# Decoupling the two spins with squares of Cholesky vectors: 4 electrons in 5 orbitals of the methaniminium ion

The methaniminium ion (CH₄N⁺, SMILES C=[NH2+]). Bond lengths in Å: C–N 1.26; N–H6 1.02. We keep 4 electrons in 5 localized RHF/cc-pVDZ orbitals, and freeze the other 12. Filled in the mean field: 1 = σ(N–H6), 2 = σ(C–N). Empty: 3 = π*(C–N), 4 = σ*(C–N), 5 = σ*(N–H6). The exchange integrals (pq|pq) listed below are rounded up, to keep the repulsion positive.

H = Σ h_pq E_pq + ½ Σ (pq|rs) (E_pq E_rs − δ_qr E_ps), where E_pq = a†_p↑ a_q↑ + a†_p↓ a_q↓. It is defined by these rounded integrals, in millihartree, with h_pq = h_qp and (pq|rs) = (qp|rs) = (rs|pq). Any others are zero.
h11 = −2878, h22 = −3197, h33 = −1921, h44 = −1672, h55 = −1778, h12 = −194, h14 = 37, h15 = −305, h24 = 273, h25 = −36, h45 = 38
(11|11) = 787, (11|22) = 497, (11|33) = 397, (11|44) = 477, (11|55) = 678, (22|22) = 850, (22|33) = 546, (22|44) = 736, (22|55) = 449, (33|33) = 544, (33|44) = 553, (33|55) = 356, (44|44) = 702, (44|55) = 431, (55|55) = 666
(12|12) = 23, (13|13) = 20, (14|14) = 23, (15|15) = 164, (23|23) = 24, (24|24) = 160, (25|25) = 20, (34|34) = 43, (35|35) = 11, (45|45) = 19
(11|12) = 35, (11|14) = 7, (11|15) = 65, (11|24) = −114, (11|25) = 28, (11|45) = 5, (22|12) = −1, (22|14) = −29, (22|15) = 129, (22|24) = −59, (22|25) = −11, (22|45) = 11, (33|12) = −2, (33|14) = −18, (33|15) = 83, (33|24) = 24, (33|25) = −4, (33|45) = 7, (44|12) = −3, (44|14) = −22, (44|15) = 124, (44|24) = −29, (44|25) = −9, (44|45) = 14, (55|12) = 21, (55|14) = 9, (55|15) = −1, (55|24) = −102, (55|25) = 21, (55|45) = 6
(12|14) = −14, (12|15) = 9, (12|24) = −15, (12|25) = 19, (12|45) = −15, (13|23) = 4, (13|34) = −11, (13|35) = 12, (14|15) = −1, (14|24) = −12, (14|25) = −12, (14|45) = 17, (15|24) = −53, (15|25) = −3, (15|45) = 11, (23|34) = 10, (23|35) = 4, (24|25) = −1, (24|45) = −10, (25|45) = −16, (34|35) = −5

Proved bounds are rounded outwards, and the gaps between them come from the printed numbers. Means, estimates and other approximate numbers below are rounded one at a time, so a list of them can miss its exact total in the last digit, and one that shows as zero may just be small. The bounds and gains that are used to compare choices come from unrounded coefficients, so a proof with rounded ones can differ from them. Choices that are combined are tuned again together, so their gains do not simply add.

The aim is to bound the lowest energy E of 4 electrons from below. Every level has a state with two electrons of each spin. One spin then has 10 states, against 100 for both together. So the plan is to pay for the repulsion between opposite spins with squares, and to solve what is left for each spin exactly.

## A trial state

H is small enough to diagonalize numerically, so we use the ground state and its energy to choose a short trial state, allowing up to seven configurations and 26 determinants in all. For an upper bound, mix these configurations, where |↑↓020⟩ means a†_1↑ a†_2↓ a†_4↑ a†_4↓ acting on the vacuum, and so on:
φ1 = |22000⟩
φ2 = |02002⟩
φ3 = |20020⟩
φ4 = |↑↑0↓↓⟩ − 2|↑↓0↑↓⟩ + |↑↓0↓↑⟩ + |↓↑0↑↓⟩ − 2|↓↑0↓↑⟩ + |↓↓0↑↑⟩
φ5 = |↑↓020⟩ − |↓↑020⟩
φ6 = |20200⟩
φ7 = |02200⟩
The determinant |22000⟩ has the energy −2·2878 − 2·3197 + 787 + 850 + 4·497 − 2·23 = −8571. By the Slater–Condon rules, the lower triangle of ⟨φi|H + 8571|φj⟩ is
φ1: 0
φ2: 164, 1893
φ3: 160, 0, 2822
φ4: −318, −228, −228, 29448
φ5: 24, 0, −306, −414, 5234
φ6: 24, 0, 43, 0, 0, 1852
φ7: 20, 11, 0, 0, 0, 23, 1865
Take ψ = 100 φ1 − 8 φ2 − 6 φ3 + φ4 − φ5 − φ6 − φ7. Then ⟨ψ|H + 8571|ψ⟩ = −266179 and ⟨ψ|ψ⟩ = 10116, so E ≤ −8571 − 266179/10116 ≤ −8597.3.

## The repulsion between the spins

For one spin, let δn1 be the occupation of orbital 1 less its value in φ1, let T12 = a†_1 a_2 + a†_2 a_1, and so on, and let X_pq be δn_p for p = q and T_pq for p < q. Then
H = −2631 + H↑ + H↓ + C, with C = Σ (pq|rs) X_pq↑ X_rs↓.
Here H↑ has all the terms that act only on up electrons, along with the mean field of the down electrons in φ1, and likewise H↓. Eliminate δn5, since the δn add up to zero, and factorize C by Cholesky's method, each time taking the largest remaining diagonal element among the T that excite φ1. With the vectors rounded, and their weights lowered to keep the rest positive,
C = 162 L1↑ L1↓ + 140 L2↑ L2↓ + 23 L3↑ L3↓ + 21 L4↑ L4↓ + 19 L5↑ L5↓ + 13 L6↑ L6↓ + C′
L1 = T15 + 0.4 δn1 + 0.79 δn2 + 0.51 δn3 + 0.76 δn4 + 0.05 T12 − 0.01 T14 − 0.32 T24 − 0.02 T25 + 0.07 T45
L2 = T24 + 0.06 δn1 + 0.59 δn2 + 1.06 δn3 + 0.78 δn4 − 0.09 T12 − 0.09 T14 − 0.01 T15 − 0.01 T25 − 0.04 T45
L3 = T23 + 0.17 T13 + 0.42 T34 + 0.17 T35
L4 = T14 − 0.03 δn1 − 1.34 δn2 − 0.59 δn3 − 0.91 δn4 − 0.69 T12 + 0.02 T15 − 0.56 T25 + 0.76 T45
L5 = T13 − 0.65 T34 + 0.59 T35
L6 = T25 + 0.6 δn1 − 3.33 δn2 − 2.16 δn3 − 2.79 δn4 + 0.82 T12 − 0.03 T14 + 0.03 T15 − 0.05 T24 − 0.52 T45
Exact elimination shows that the matrix of C′ is positive too, so C′ is a sum of more such terms.

## The plain squares

The square (L↑ + L↓)² shows that L↑ L↓ ≥ −½ L↑² − ½ L↓². Using this for every term cancels the repulsion within each spin too, and leaves each spin the one-electron operator
F = −3175.5 − 818.5 δn1 − 1041.5 δn2 − 356 δn3 + 280.5 δn4 + 36 δn5 − 137.5 T12 + 8 T14 + 27 T15 − 19 T24 − 8.5 T25 + 63.5 T45
Its lowest eigenvalue, rounded down and checked in exact arithmetic, gives Onsager's bound, E ≥ −2631 − 2·3176.9 = −8984.8, which is about 387.5 below the upper bound. In φ1, each T_ia from a filled to an empty orbital has ⟨T_ia²⟩ = 1, so these squares have the mean Σ (ia|ia) = 20 + 23 + 164 + 24 + 160 + 20 = 411.

## Squares that nearly vanish

Let A be the anti-Hermitian partner of L, with a†_i a_a − a†_a a_i in place of each such T_ia, and no other terms. Then L + A annihilates φ1. For any w > 0 and any y,
w |L↑ + y A↑ + L↓/4w|² = ½ L↑ L↓ + w |L↑ + y A↑|² + L↓²/16w,
where |B|² = B†B, and the same square with the spins exchanged pays for the other half. The plain square has w = ¼ and y = 0. With y near 1, a larger w lowers φ1 less, but lowers the state that L excites more. Suppose that L has the weight K, and that the state excited by its first T lies Δ above φ1 in F. If nothing else mattered, the best values would be w = √(Δ² + K²)/4K and y = Δ/√(Δ² + K²), and would raise the bound by K + Δ − √(Δ² + K²).

That estimate takes each vector alone, and ignores all other states and terms. The last column is what each really adds to those above it, with every w and y tuned (computed, not proved).

| vector | K | Δ | estimated w | estimated gain | computed gain |
| --- | --- | --- | --- | --- | --- |
| L1 | 162 | 854.5 | 1.3 | 146.8 | 158.1 |
| L2 | 140 | 1322 | 2.4 | 132.6 | 123.7 |
| L3 | 23 | 685.5 | 7.5 | 22.6 | 23.5 |
| L4 | 21 | 1099 | 13.1 | 20.8 | 24.9 |
| L5 | 19 | 462.5 | 6.1 | 18.6 | 13.9 |
| L6 | 13 | 1077.5 | 20.7 | 12.9 | 14.2 |

Treat L1, L2, L3, L4, L5 and L6, and keep the plain squares for the rest. Each spin is then left with the matrix F − Σ K (w |L + y A|² + L²/16w − ½ L²). Rounding can spoil the best w and y, so for a proof we tune them three times, with different safety margins, and keep the best rounded set.
Tuning gives (w, y) = (1.07, 0.96) for L1, (w, y) = (1.17, 0.99) for L2, (w, y) = (2.6, 1.01) for L3, (w, y) = (2.1, 1.04) for L4, (w, y) = (1.01, 0.92) for L5 and (w, y) = (0.9, 1.11) for L6. With one spin's occupations written in a row, the lowest diagonal elements of its matrix are then about
11000: −2996, 10100: −2737, 01100: −2903, 10010: −2489, 00110: −2718, 01001: −2902, 00101: −2753, 00011: −2567
Its lowest eigenvector has a weight of about 0.99 on the mean field, and its lowest eigenvalue is at least −2997.7. So E ≥ −2631 − 2·2997.7 = −8626.4.

The lower bound is at most 29.1 below the upper bound. Evaluating each nonnegative part in ψ shows where that slack lies.

| part | slack |
| --- | --- |
| the squares for L1 | 2.4 |
| the squares for L2 | 3.8 |
| the squares for L3 | 0.9 |
| the squares for L4 | 2.0 |
| the squares for L5 | 2.4 |
| the squares for L6 | 2.4 |
| the plain squares for the rest of C | 8.9 |
| each spin's matrix, above its lowest eigenvalue | 6.4 |
| rounding of the total and of the rows above | −0.1 |

We also tried measuring each X in the squares from a new centre, found by a numerical search. A proof with the new centres raises the bound by only about 1.8, so keep the simpler one.

## Result

So −8626.4 ≤ E ≤ −8597.3 is proved for this Hamiltonian. The window is 29.1 millihartree wide, against the 26.3 by which the upper bound lies below the mean-field determinant. Diagonalizing in floating point gives E ≈ −8598.2, which isn't part of the proof.

# The same method for 4 electrons in 5 orbitals of the methaniminium ion with its C–N bond stretched to 2.15 Å

The methaniminium ion (CH₄N⁺, SMILES C=[NH2+]), with its C–N bond stretched from 1.26 to 2.15 Å. Bond lengths in Å: N–H6 1.02. We keep 4 electrons in 5 localized RHF/cc-pVDZ orbitals, and freeze the other 12. Filled in the mean field: 1 = σ(N–H6), 2 = σ(C–N). Empty: 3 = p(C), 4 = σ*(C–N), 5 = σ*(N–H6). The exchange integrals (pq|pq) listed below are rounded up, to keep the repulsion positive.

H = Σ h_pq E_pq + ½ Σ (pq|rs) (E_pq E_rs − δ_qr E_ps), where E_pq = a†_p↑ a_q↑ + a†_p↓ a_q↓. It is defined by these rounded integrals, in millihartree, with h_pq = h_qp and (pq|rs) = (qp|rs) = (rs|pq). Any others are zero.
h11 = −2606, h22 = −2005, h33 = −1488, h44 = −1874, h55 = −1490, h12 = −53, h14 = 38, h15 = −208, h24 = 259, h25 = −23, h45 = 78
(11|11) = 781, (11|22) = 373, (11|33) = 224, (11|44) = 485, (11|55) = 666, (22|22) = 513, (22|33) = 428, (22|44) = 507, (22|55) = 330, (33|33) = 594, (33|44) = 391, (33|55) = 206, (44|44) = 586, (44|55) = 419, (55|55) = 657
(12|12) = 26, (13|13) = 3, (14|14) = 42, (15|15) = 155, (23|23) = 30, (24|24) = 172, (25|25) = 16, (34|34) = 21, (35|35) = 2, (45|45) = 24
(11|12) = −26, (11|14) = 14, (11|15) = 80, (11|24) = −156, (11|25) = 32, (11|45) = 18, (22|12) = 30, (22|14) = −26, (22|15) = 64, (22|24) = 23, (22|25) = −19, (22|45) = −9, (33|12) = 17, (33|14) = −13, (33|15) = 26, (33|24) = 132, (33|25) = −25, (33|45) = −18, (44|12) = 24, (44|14) = −22, (44|15) = 115, (44|24) = −68, (44|25) = −16, (44|45) = 8, (55|12) = −32, (55|14) = 14, (55|15) = −1, (55|24) = −127, (55|25) = 38, (55|45) = 19
(12|14) = −30, (12|15) = 22, (12|24) = −1, (12|25) = 1, (12|45) = −15, (13|35) = 1, (14|15) = −10, (14|24) = 5, (14|25) = −9, (14|45) = 24, (15|24) = −53, (15|25) = −20, (15|45) = 8, (23|34) = 23, (23|35) = −3, (24|25) = −13, (24|45) = −21, (25|45) = −10, (34|35) = −3

The aim is to bound the lowest energy E of 4 electrons from below. Every level has a state with two electrons of each spin. One spin then has 10 states, against 100 for both together.

## A trial state

H is small enough to diagonalize numerically, so we use the ground state and its energy to choose a short trial state, allowing up to seven configurations and 26 determinants in all. For an upper bound, mix these configurations, where |200↑↓⟩ means a†_1↑ a†_1↓ a†_4↑ a†_5↓ acting on the vacuum, and so on:
φ1 = |22000⟩
φ2 = |20020⟩
φ3 = |02002⟩
φ4 = |↑↑0↓↓⟩ − 2|↑↓0↑↓⟩ + |↑↓0↓↑⟩ + |↓↑0↑↓⟩ − 2|↓↑0↓↑⟩ + |↓↓0↑↑⟩
φ5 = |200↑↓⟩ − |200↓↑⟩
φ6 = |2↑0↓0⟩ − |2↓0↑0⟩
φ7 = |00022⟩
The determinant |22000⟩ has the energy −2·2606 − 2·2005 + 781 + 513 + 4·373 − 2·26 = −6488. By the Slater–Condon rules, the lower triangle of ⟨φi|H + 6488|φj⟩ is
φ1: 0
φ2: 172, 751
φ3: 155, 0, 1956
φ4: −318, −228, −228, 17082
φ5: −26, 264, 0, 402, 2482
φ6: 0, −182, 0, 300, −36, 1010
φ7: 0, 155, 172, −318, 20, 0, 2631
Take ψ = 200 φ1 − 46 φ2 − 15 φ3 + 3 φ4 + 6 φ5 − 8 φ6 + 4 φ7. Then ⟨ψ|H + 6488|ψ⟩ = −2436814 and ⟨ψ|ψ⟩ = 42665, so E ≤ −6488 − 2436814/42665 ≤ −6545.1.

## The repulsion between the spins

For one spin, let δn1 be the occupation of orbital 1 less its value in φ1, let T12 = a†_1 a_2 + a†_2 a_1, and so on, and let X_pq be δn_p for p = q and T_pq for p < q. Then
H = −2040 + H↑ + H↓ + C, with C = Σ (pq|rs) X_pq↑ X_rs↓.
Eliminate δn5, since the δn add up to zero, and factorize C by Cholesky's method, each time taking the largest remaining diagonal element among the T that excite φ1. With the vectors rounded, and their weights lowered to keep the rest positive,
C = 170 L1↑ L1↓ + 131 L2↑ L2↓ + 36 L3↑ L3↓ + 29 L4↑ L4↓ + 8 L5↑ L5↓ + 2 L6↑ L6↓ + C′
L1 = T24 − 0.17 δn1 + 0.87 δn2 + 1.51 δn3 + 0.34 δn4 − 0.01 T12 + 0.03 T14 − 0.31 T15 − 0.08 T25 − 0.12 T45
L2 = T15 + 0.52 δn1 + 0.8 δn2 + 0.77 δn3 + 0.97 δn4 + 0.15 T12 − 0.06 T14 − 0.17 T25 + 0.01 T45
L3 = T14 + 0.12 δn1 − 0.92 δn2 − 0.69 δn3 − 0.73 δn4 − 0.7 T12 − 0.01 T15 − 0.24 T25 + 0.6 T45
L4 = T23 + 0.77 T34 − 0.1 T35
L5 = T25 + 0.48 δn1 − 3.9 δn2 − 3.46 δn3 − 3.76 δn4 − 0.2 T12 − 0.14 T14 − 0.22 T15 + 0.07 T24 − 0.69 T45
L6 = T13 + 0.33 T35
Exact elimination shows that the matrix of C′ is positive too, so C′ is a sum of more such terms.

## The plain squares

The square (L↑ + L↓)² shows that L↑ L↓ ≥ −½ L↑² − ½ L↓². Using this for every term cancels the repulsion within each spin too, and leaves each spin the one-electron operator
F = −2433 − 801.5 δn1 − 611.5 δn2 − 509 δn3 − 312.5 δn4 + 75 δn5 − 39.5 T12 + 14.5 T14 + 27.5 T15 + 24 T24 − 5.5 T25 + 95.5 T45
Its lowest eigenvalue, rounded down and checked in exact arithmetic, gives Onsager's bound, E ≥ −2040 − 2·2436.3 = −6912.6, which is about 367.5 below the upper bound. In φ1, each T_ia from a filled to an empty orbital has ⟨T_ia²⟩ = 1, so these squares have the mean Σ (ia|ia) = 3 + 42 + 155 + 30 + 172 + 16 = 418.

## Squares that nearly vanish

The last column is what each really adds to those above it, with every w and y tuned (computed, not proved).

| vector | K | Δ | estimated w | estimated gain | computed gain |
| --- | --- | --- | --- | --- | --- |
| L1 | 170 | 299 | 0.5 | 125.1 | 135.3 |
| L2 | 131 | 876.5 | 1.7 | 121.3 | 114.4 |
| L3 | 36 | 489 | 3.4 | 34.7 | 21.5 |
| L4 | 29 | 102.5 | 0.9 | 25.0 | 7.0 |
| L5 | 8 | 686.5 | 21.5 | 8.0 | 12.4 |
| L6 | 2 | 292.5 | 36.6 | 2.0 | 1.2 |

Treat L1, L2, L3, L4 and L5, and keep the plain squares for the rest.
Tuning gives (w, y) = (0.38, 0.84) for L1, (w, y) = (1.13, 1) for L2, (w, y) = (0.48, 0.85) for L3, (w, y) = (0.31, 0.53) for L4 and (w, y) = (0.46, 1.41) for L5. With one spin's occupations written in a row, the lowest diagonal elements of its matrix are then about
11000: −2289, 10100: −2274, 01100: −2126, 10010: −2243, 00110: −2104, 01001: −2075, 00101: −2089, 00011: −2068
Its lowest eigenvector has a weight of about 0.98 on the mean field, and its lowest eigenvalue is at least −2291.2. So E ≥ −2040 − 2·2291.2 = −6622.4.

The lower bound is at most 77.3 below the upper bound.

| part | slack |
| --- | --- |
| the squares for L1 | 12.4 |
| the squares for L2 | 5.2 |
| the squares for L3 | 10.7 |
| the squares for L4 | 14.9 |
| the squares for L5 | 4.3 |
| the plain squares for the rest of C | 21.8 |
| each spin's matrix, above its lowest eigenvalue | 8.0 |

We also tried measuring each X in the squares from a new centre, found by a numerical search. It was still not worth treating any other vector. A proof with the new centres raises the bound by only about 7.2, so keep the simpler one.

## Result

So −6622.4 ≤ E ≤ −6545.1 is proved for this Hamiltonian. The window is 77.3 millihartree wide, against the 57.1 by which the upper bound lies below the mean-field determinant. Diagonalizing in floating point gives E ≈ −6548.5, which isn't part of the proof.

# The same method for 4 electrons in 5 orbitals of the methaniminium ion with its C–N bond stretched to 3.25 Å

The methaniminium ion (CH₄N⁺, SMILES C=[NH2+]), with its C–N bond stretched from 1.26 to 3.25 Å. Bond lengths in Å: N–H6 1.02. We keep 4 electrons in 5 localized RHF/cc-pVDZ orbitals, and freeze the other 12. Filled in the mean field: 1 = σ(N–H6), 2 = σ(C–N). Empty: 3 = p(C), 4 = σ*(C–N), 5 = σ*(N–H6). The exchange integrals (pq|pq) listed below are rounded up, to keep the repulsion positive.

H = Σ h_pq E_pq + ½ Σ (pq|rs) (E_pq E_rs − δ_qr E_ps), where E_pq = a†_p↑ a_q↑ + a†_p↓ a_q↓. It is defined by these rounded integrals, in millihartree, with h_pq = h_qp and (pq|rs) = (qp|rs) = (rs|pq). Any others are zero.
h11 = −2415, h22 = −1658, h33 = −1314, h44 = −1798, h55 = −1329, h12 = 12, h14 = 2, h15 = −143, h24 = 150, h25 = −27, h45 = 114
(11|11) = 786, (11|22) = 238, (11|33) = 150, (11|44) = 539, (11|55) = 661, (22|22) = 514, (22|33) = 471, (22|44) = 334, (22|55) = 215, (33|33) = 610, (33|44) = 242, (33|55) = 142, (44|44) = 603, (44|55) = 448, (55|55) = 656
(12|12) = 12, (14|14) = 58, (15|15) = 153, (23|23) = 59, (24|24) = 115, (25|25) = 10, (34|34) = 9, (35|35) = 1, (45|45) = 25
(11|12) = −22, (11|14) = 26, (11|15) = 84, (11|24) = −139, (11|25) = 35, (11|45) = 16, (22|12) = 12, (22|14) = −14, (22|15) = 29, (22|24) = 104, (22|25) = −27, (22|45) = −14, (33|12) = 9, (33|14) = −8, (33|15) = 11, (33|24) = 131, (33|25) = −29, (33|45) = −16, (44|12) = 9, (44|14) = −13, (44|15) = 128, (44|24) = −117, (44|25) = 4, (44|45) = 15, (55|12) = −26, (55|14) = 23, (55|15) = −10, (55|24) = −109, (55|25) = 40, (55|45) = 15
(12|14) = −23, (12|15) = 16, (12|25) = −1, (12|45) = −11, (14|15) = −11, (14|24) = 4, (14|25) = −6, (14|45) = 30, (15|24) = −40, (15|25) = −12, (15|45) = 6, (23|34) = 20, (23|35) = −4, (24|25) = −17, (24|45) = −12, (25|45) = −6, (34|35) = −2

The aim is to bound the lowest energy E of 4 electrons from below. Every level has a state with two electrons of each spin. One spin then has 10 states, against 100 for both together.

## A trial state

H is small enough to diagonalize numerically, so we use the ground state and its energy to choose a short trial state, allowing up to seven configurations and 26 determinants in all. For an upper bound, mix these configurations, where |2↑0↓0⟩ means a†_1↑ a†_1↓ a†_2↑ a†_4↓ acting on the vacuum, and so on:
φ1 = |22000⟩
φ2 = |20020⟩
φ3 = |02002⟩
φ4 = |20200⟩
φ5 = |2↑0↓0⟩ − |2↓0↑0⟩
φ6 = |↑↑0↓↓⟩ − 2|↑↓0↑↓⟩ + |↑↓0↓↑⟩ + |↓↑0↑↓⟩ − 2|↓↑0↓↑⟩ + |↓↓0↑↑⟩
φ7 = |200↑↓⟩ − |200↓↑⟩
The determinant |22000⟩ has the energy −2·2415 − 2·1658 + 786 + 514 + 4·238 − 2·12 = −5918. By the Slater–Condon rules, the lower triangle of ⟨φi|H + 5918|φj⟩ is
φ1: 0
φ2: 115, 921
φ3: 153, 0, 1954
φ4: 59, 9, 0, 456
φ5: −2, −444, 0, 40, 702
φ6: −240, −174, −174, 0, 594, 14850
φ7: −34, 344, 0, −4, 38, 90, 2818
Take ψ = 200 φ1 − 35 φ2 − 15 φ3 − 21 φ4 − 21 φ5 + 3 φ6 + 7 φ7. Then ⟨ψ|H + 5918|ψ⟩ = −1841305 and ⟨ψ|ψ⟩ = 42979, so E ≤ −5918 − 1841305/42979 ≤ −5960.8.

## The repulsion between the spins

For one spin, let δn1 be the occupation of orbital 1 less its value in φ1, let T12 = a†_1 a_2 + a†_2 a_1, and so on, and let X_pq be δn_p for p = q and T_pq for p < q. Then
H = −1776 + H↑ + H↓ + C, with C = Σ (pq|rs) X_pq↑ X_rs↓.
Eliminate δn5, since the δn add up to zero, and factorize C by Cholesky's method, each time taking the largest remaining diagonal element among the T that excite φ1. With the vectors rounded, and their weights lowered to keep the rest positive,
C = 151 L1↑ L1↓ + 103 L2↑ L2↓ + 58 L3↑ L3↓ + 56 L4↑ L4↓ + 4 L5↑ L5↓ + C′
L1 = T15 + 0.61 δn1 + 0.25 δn2 + 0.14 δn3 + 0.9 δn4 + 0.1 T12 − 0.07 T14 − 0.26 T24 − 0.08 T25 + 0.04 T45
L2 = T24 − 0.06 δn1 + 2.13 δn2 + 2.34 δn3 + 0.26 δn4 + 0.04 T12 + 0.01 T14 − 0.01 T15 − 0.19 T25 − 0.1 T45
L3 = T23 + 0.34 T34 − 0.07 T35
L4 = T14 + 0.17 δn1 − 0.64 δn2 − 0.56 δn3 − 0.47 δn4 − 0.38 T12 − 0.01 T15 − 0.12 T25 + 0.53 T45
L5 = T25 + 0.52 δn1 − 5.9 δn2 − 5.61 δn3 − 5.14 δn4 − 0.35 T12 + 0.02 T14 − 0.04 T15 − 0.13 T24 − 0.87 T45
Exact elimination shows that the matrix of C′ is positive too, so C′ is a sum of more such terms.

## The plain squares

The square (L↑ + L↓)² shows that L↑ L↓ ≥ −½ L↑² − ½ L↓². Using this for every term cancels the repulsion within each spin too, and leaves each spin the one-electron operator
F = −2268.5 − 871.5 δn1 − 509 δn2 − 411.5 δn3 − 457 δn4 + 0.5 δn5 + T12 + 16.5 T14 + 31.5 T15 + 91 T24 − 17.5 T25 + 118 T45
Its lowest eigenvalue, rounded down and checked in exact arithmetic, gives Onsager's bound, E ≥ −1776 − 2·2351.6 = −6479.2, which is about 518.4 below the upper bound. In φ1, each T_ia from a filled to an empty orbital has ⟨T_ia²⟩ = 1, so these squares have the mean Σ (ia|ia) = 58 + 153 + 59 + 115 + 10 = 395.

## Squares that nearly vanish

The last column is what each really adds to those above it, with every w and y tuned (computed, not proved).

| vector | K | Δ | estimated w | estimated gain | computed gain |
| --- | --- | --- | --- | --- | --- |
| L1 | 151 | 872 | 1.5 | 138.0 | 107.0 |
| L2 | 103 | 52 | 0.3 | 39.6 | 23.1 |
| L3 | 58 | 97.5 | 0.5 | 42.1 | 3.6 |
| L4 | 56 | 414.5 | 1.9 | 52.2 | 3.9 |
| L5 | 4 | 509.5 | 31.8 | 4.0 | 10.1 |

Treat L1 and L2, and keep the plain squares for the rest.
Tuning gives (w, y) = (0.43, 0.94) for L1 and (w, y) = (0.26, 0.46) for L2. With one spin's occupations written in a row, the lowest diagonal elements of its matrix are then about
11000: −2191, 10100: −2118, 01100: −1788, 10010: −2212, 01010: −1855, 00110: −1801, 10001: −1762, 00011: −1582
Its lowest eigenvector has a weight of about 0.31 on the mean field, and its lowest eigenvalue is at least −2286.6. So E ≥ −1776 − 2·2286.6 = −6349.2.

The lower bound is at most 388.4 below the upper bound.

| part | slack |
| --- | --- |
| the squares for L1 | 29.5 |
| the squares for L2 | 72.6 |
| the plain squares for the rest of C | 111.0 |
| each spin's matrix, above its lowest eigenvalue | 175.3 |

## Recentring

Each spin can now move away from the mean field without paying for the repulsion between the two spins' displacements. To make it pay, measure each X from a new centre x. Then
C = Σ (pq|rs) [(X↑ − x)_pq (X↓ − x)_rs + x_pq (X↑ + X↓ − x)_rs].
Treat the first term as before, with the same A, and give each spin its own linear term and half of the constant. The best centres are the means of the X in the lowest state, or mixture of states, that results.

In the present eigenvector, the largest means are about −0.69 for δn2, 0.65 for δn4 and −0.89 for T24. With every vector treated, and the centres tuned to suit, going back to the plain square would lose about 40.0 for L3, 49.5 for L4 and 1.3 for L5 (computed, not proved). So treat L3 and L4 too. For that choice, a numerical search leads to the centres −0.01 for δn1, −0.27 for δn2, 0.08 for δn3, 0.19 for δn4, 0.01 for δn5, −0.06 for T12, 0.01 for T14, −0.07 for T15, 0.03 for T24, 0.01 for T25 and −0.09 for T45.
Tuning gives (w, y) = (0.56, 0.93) for L1, (w, y) = (0.27, 0.58) for L2, (w, y) = (0.44, 0.8) for L3 and (w, y) = (0.73, 0.97) for L4. With one spin's occupations written in a row, the lowest diagonal elements of its matrix are then about
11000: −2151, 10100: −2151, 01100: −1949, 10010: −2118, 01010: −2021, 00110: −2044, 00101: −1644, 00011: −1690
Its lowest eigenvector has a weight of about 0.00 on the mean field, and its lowest eigenvalue is at least −2152.5. So E ≥ −1776 − 2·2152.5 = −6081.

The lower bound is at most 120.2 below the upper bound.

| part | slack |
| --- | --- |
| the squares for L1 | 20.3 |
| the squares for L2 | 53.4 |
| the squares for L3 | 8.1 |
| the squares for L4 | 9.8 |
| the plain squares for the rest of C | 19.5 |
| each spin's matrix, above its lowest eigenvalue | 9.1 |

## Result

So −6081.0 ≤ E ≤ −5960.8 is proved for this Hamiltonian. The window is 120.2 millihartree wide, against the 42.8 by which the upper bound lies below the mean-field determinant. Diagonalizing in floating point gives E ≈ −5968.0, which isn't part of the proof.